Finite-size gap criteria for a 4-state chain with a matrix-product ground state

On an infinite chain with the states |0⟩, |1⟩, |2⟩, |3⟩, Ω has amplitudes ⋯A(s₁)A(s₂)⋯, where
A(0) = [[2,−1], [−1,1]]
A(1) = [[0,0], [1,−2]]
A(2) = [[1,2], [0,2]]
A(3) = [[1,−1], [0,1]]
In H = Σhᵢ, each h projects 2 adjacent sites on the kernel of their density matrix in Ω. Bound the bulk gap Δ.

All bounds are rounded outwards (lower ones down, upper ones up). The percentage width comes from the printed bounds, as does the percentage after “at least”, which is rounded down.

The entries of A(s₁)A(s₂) give the 2-site states that occur in Ω:
(1,1): 5|00⟩ − |01⟩ + 2|02⟩ + 2|03⟩ + 2|21⟩ + |22⟩ + |23⟩ + 3|30⟩ − |31⟩ + |32⟩ + |33⟩
(1,2): −3|00⟩ + 2|01⟩ + 2|02⟩ − 3|03⟩ + |20⟩ − 4|21⟩ + 6|22⟩ + |23⟩ − 2|30⟩ + 2|31⟩ − 2|33⟩
(2,1): −3|00⟩ + |01⟩ − |02⟩ − |03⟩ + 4|10⟩ − 2|11⟩ + |12⟩ + |13⟩ − 2|20⟩ + 2|21⟩ − |30⟩ + |31⟩
(2,2): 2|00⟩ − 2|01⟩ + 2|03⟩ − 3|10⟩ + 4|11⟩ − 2|12⟩ − 3|13⟩ + 2|20⟩ − 4|21⟩ + 4|22⟩ + 2|23⟩ + |30⟩ − 2|31⟩ + 2|32⟩ + |33⟩
They span 4 of 16 dimensions. Products of length 1 span all 2×2 matrices and 2 sites have exactly 4 zero-energy states. So on any longer stretch those differ only by their end indices, and Ω is the infinite chain's only one. The range of h is the orthogonal complement, spanned by these vectors:
|01⟩ − |31⟩
|01⟩ + |11⟩ + |13⟩ + |33⟩
|11⟩ + 2|12⟩
|11⟩ − |13⟩ + |21⟩ + |31⟩ − |33⟩
|00⟩ + |01⟩ − |02⟩ + |12⟩ − |20⟩ − |21⟩
|00⟩ − |02⟩ + |12⟩ + |23⟩ − |30⟩ − |33⟩
|02⟩ + |03⟩ − |13⟩ − |20⟩ − |30⟩ − |32⟩
|03⟩ + |10⟩ − |12⟩ + |20⟩ − |32⟩ − |33⟩
|03⟩ + |12⟩ + |13⟩ + |20⟩ − |30⟩ + |32⟩
|00⟩ − |01⟩ + |10⟩ + |12⟩ − |21⟩ − |23⟩ − |30⟩
|03⟩ + |12⟩ + |13⟩ − |20⟩ − |21⟩ − |31⟩ − |33⟩
|02⟩ − |03⟩ + |10⟩ − |12⟩ − |13⟩ + |20⟩ − |22⟩ + |32⟩

H² is H plus anticommutators, and only those of overlapping terms can be negative. Projectors obey {h₁,h₂} ≥ −c(h₁ + h₂), where c² is the largest eigenvalue x < 1 of h₁h₂. Its distinct blocks with such an x above 0:
On the 64 states connected to |000⟩ h₁ and h₂ have ranks 48 and 48; x = 0.406
So c ≤ 0.638: H² ≥ (1 − 2c)H has coefficient −0.276 and fails.

Finite-size criteria. Let εₘ be the least nonzero level of m consecutive terms. Here ε₄ ≥ 0.1640, so for weights wⱼ the translates of (Σwⱼhⱼ)² sum to at least ε₄(Σwⱼ)²H/4, by Cauchy–Schwarz. That sum counts the products of terms n apart with weight qₙ = Σwⱼwⱼ₊ₙ. Compared with q₁H², it lacks only products of commuting terms, which are ≥ 0, and h² = h bounds its excess.
Knabe's flat weights: w = (1, 1, 1, 1), q = (4, 3, 2, 1), so 3H² + H ≥ (4²/4)·0.1640H, which is empty unless ε₄ > 1/4.
Gosset and Mozgunov's j(m + 1 − j): w = (2, 3, 3, 2), q = (26, 21, 12, 4), so 21H² + 5H ≥ (10²/4)·0.1640H, which is empty unless ε₄ > 1/5.

The transfer map E(X) = ΣA(s)XA(s)ᵀ is [[6,−1,−1,6], [−2,5,1,2], [−2,1,5,2], [2,−3,−3,10]] on X₁₁,X₁₂,X₂₁,X₂₂. From (x − 4)(x − 12)(x² − 10x + 32) = 0 its top eigenvalue is λ = 12, with left eigenvector L = [[6,−5], [−5,8]] and right R = diag(1, 1). The next in modulus is 5.66e^(±0.15πi), so the correlation length is 1.33.

One site has density matrix [[76,−44,21,41], [−44,40,−17,−31], [21,−17,22,10], [41,−31,10,30]]/168. A single mode Σₓe^(ikx)(Oₓ − ⟨O⟩)Ω is orthogonal to Ω, so Δ is at most its energy f/S, where f and S are the Fourier sums over all x of ⟨O₀†HOₓ⟩ and of the connected Cₓ = ⟨O₀†Oₓ⟩. Cₓ and S come from unrounded values. The 9 best distinct bounds from the |s⟩⟨t|, with k the best multiple of π/2 or π/3 for each O:
O | ⟨O⟩ | C₀, C₁, C₂ | f | k | S | Δ ≤
|0⟩⟨0| | 19/42 | 437/1764, 41/784, 55/3528 | 0.2540 − 0.02026 cos k | 0 | 0.3727 | 0.628
|0⟩⟨1| | −11/42 | 299/1764, −29/7056, −0.00254 | 0.1894 − 0.08585 cos k | 0 | 505/3528 | 0.724
|0⟩⟨3| | 41/168 | 0.119, 0.0178, 0.0109 | 0.1214 − 0.03902 cos k | 0 | 0.1930 | 0.427
|1⟩⟨0| | −11/42 | 677/1764, −29/7056, −0.00254 | 0.509 − 0.132 cos k | 0 | 0.357 | 1.06
|1⟩⟨1| | 5/21 | 80/441, 10/441, 65/10584 | 0.2384 − 0.01967 cos k | 0 | 205/882 | 0.942
|1⟩⟨3| | −31/168 | 0.145, 0.0111, 0.00572 | 0.1906 − 0.03394 cos k | 0 | 0.1844 | 0.850
|2⟩⟨1| | −17/168 | 0.228, 0.00464, −0.000774 | 0.300 − 0.0765 cos k | 0 | 0.229 | 0.976
|2⟩⟨2| | 11/84 | 803/7056, 11/294, 71/4704 | 0.10924 − 0.0077600 cos k | 0 | 0.22350 | 0.455
|2⟩⟨3| | 5/84 | 0.175, 73/7056, 0.00299 | 0.2133 − 0.05760 cos k | 0 | 0.2048 | 0.761
Optimizing a plane wave of one tensor B that replaces the A's on 1, 2, 3, 4 sites (12, 48, 192, 768 parameters, 4 s) gives Δ ≤ 0.158, 0.152, 0.150, 0.150 at k = 5π/48.

The lower bounds from each length follow, but no length makes a finite-size criterion positive. A semidefinite program also finds a γ for which H² − γH splits into positive m-term pieces and positive distant products, so Δ ≥ γ.
m | largest matrix | εₘ ≥ | unknowns in the program | γ | seconds
2 | 64 | 0.3629 | 78 | 0.0474 | 0.06
3 | 256 | 0.2114 | 1830 | 0.109 | 4
4 | 1024 | 0.1640 | – | not run | 1

So 0.109 ≤ Δ ≤ 0.150, a width of 27% of the upper bound. The level ε₄ exceeds Δ by at least 9.3%.

Multiplying A(3) by t and rebuilding h gives these brackets, from γ on 3 terms and B on 3 sites:
t | correlation length | Δ
1/3 | 1.75 | 0.0499 to 0.0898
1/2 | 1.66 | 0.0651 to 0.101
1 | 1.33 | 0.109 to 0.150
2 | 1.05 | 0.158 to 0.252
3 | 1.23 | 0.129 to 0.203